How much frustration a ferromagnet on a modulated dice lattice survives, J = (J₁, −0.25, −0.5, −1)

Spins 1/2 sit on an infinite dice lattice with a periodic pattern of couplings. Its 2D cell has twelve sites (A1 to A3, B, C1 to C6, D1, D2), and C2(−1,0) is C2 shifted by (−1,0) cells. Each cell's 24 bonds form four symmetry classes:
class 1, J₁ > 0: A1–C1, A1–C5, A2–C3, A2–C6, A3–C2(−1,0), A3–C4 (making three-site paths)
class 2, J₂ = −0.25: A1–D1, A1–D2(0,1), A2–D1, A2–D2(1,0), A3–D1, A3–D2 (making a connected net)
class 3, J₃ = −0.5: B–C1, B–C2, B–C3(0,1), B–C4(1,0), B–C5, B–C6(0,1) (making six-arm stars)
class 4, J₄ = −1: A1–C3(−1,1), A1–C4, A2–C1, A2–C2, A3–C5(0,−1), A3–C6 (making three-site paths)
H = Σ J Sᵢ·Sⱼ counts each bond once, with ħ = 1. Bound J₁*, the largest J₁ at which the fully polarized state is a ground state.

Bounds are rounded outwards (lower ones down, upper ones up). Gaps come from the printed bounds.

Let p₁, p₂, p₃, p₄ average the singlet projector Π = 1/4 − S·S by class. A cell's energy exceeds the polarized state's by −6J₁p₁ + 1.5 p₂ + 3p₃ + 6p₄. Three spins obey aΠ₁₂ + bΠ₂₃ ≥ Π₁₃/(1/a + 1/b) for a, b > 0, like conductances in series. The path A1–D1–A2–C1 spans a class-1 bond. Sharing each ferromagnetic coupling among that path's symmetry copies gives 1/8 to each of its two class-2 bonds and 1 to its one class-4 bond. So J₁* ≥ 1/(2 × 8 + 1) = 1/17.

To test a magnon, tilt the spins by small angles proportional to u = 6, 6, −6, 7, 6, 7, −7, 7, 6, −7, 2, −2 on A1, A2, A3, B, C1, C2, C3, C4, C5, C6, D1, D2, changing sign with each step along the second axis. A bond's Π is then proportional to (Δu)², and by class Σ(Δu)² is 4 × 13² = 676, 4 × 4² + 2 × 8² = 192, 2 × 1² = 2 and 4 × 1² = 4. So J₁* ≤ (0.25 × 192 + 0.5 × 2 + 4)/676 = 53/676 < 0.079.

This optimized state lies below the polarized one for J₁ over its entry, by interval arithmetic.
state | J₁* ≤
one magnon, with Bloch phases (120°, −120°) per cell | 0.077
A search for compact bound states of two, three or four magnons found none that beats one magnon.

Spread the coefficients of −6J₁p₁ + 1.5 p₂ + 3p₃ + 6p₄ over a cluster to make an operator W, perhaps with added terms whose weights cancel over equivalent places. If W ≥ 0, then summing its symmetry copies shows that no state lies below the polarized one, so J₁* ≥ J₁. Here are two of 24 clusters tried with tuned weights, each the best trade-off of bound and simplicity in its size range:
I, a class-1 bond with four of its seven neighbours: A1, C1, D1, A2, B, C4
II, a square with five of its ten neighbours: A1, C1, A2, D1, C6, A3, C4, C5, B
The table has the best J₁ at which a search by Newton's method certified each, to 0.001, with the number of free weights in brackets.
cluster | sites | equal weights | tuned weights | added pair terms | added four-site terms | gap relative to 0.077 | seconds
I | 6 | 0.055 | 0.058 (2) | 0.058 (3) | none free | 25% | 0.3
II | 9 | 0.057 | 0.076 (8) | 0.076 (16) | 0.076 (87) | 1.3% | 0.4

At J₁ = 0.076, number the sites of II from 1 to 9 and share out these weights evenly:
Π, class 1, total −0.456: −0.153 over 1–2; 0.002 over 1–8; −0.152 over 3–5; −0.153 over 6–7
Π, class 2, total 1.5: 0.5 over 1–4; 0.5 over 3–4; 0.5 over 4–6
Π, class 3, total 3: 1.507 over 2–9; 1.493 over 8–9
Π, class 4, total 6: 2.002 over 1–7; 2.007 over 2–3; 1.991 over 5–6
Interval Cholesky factorization proves W ≥ 0.00092 outside the polarized multiplet, where it vanishes, so J₁* ≥ 0.076.

So 0.076 ≤ J₁* ≤ 0.077. The two sides are only 0.001 apart.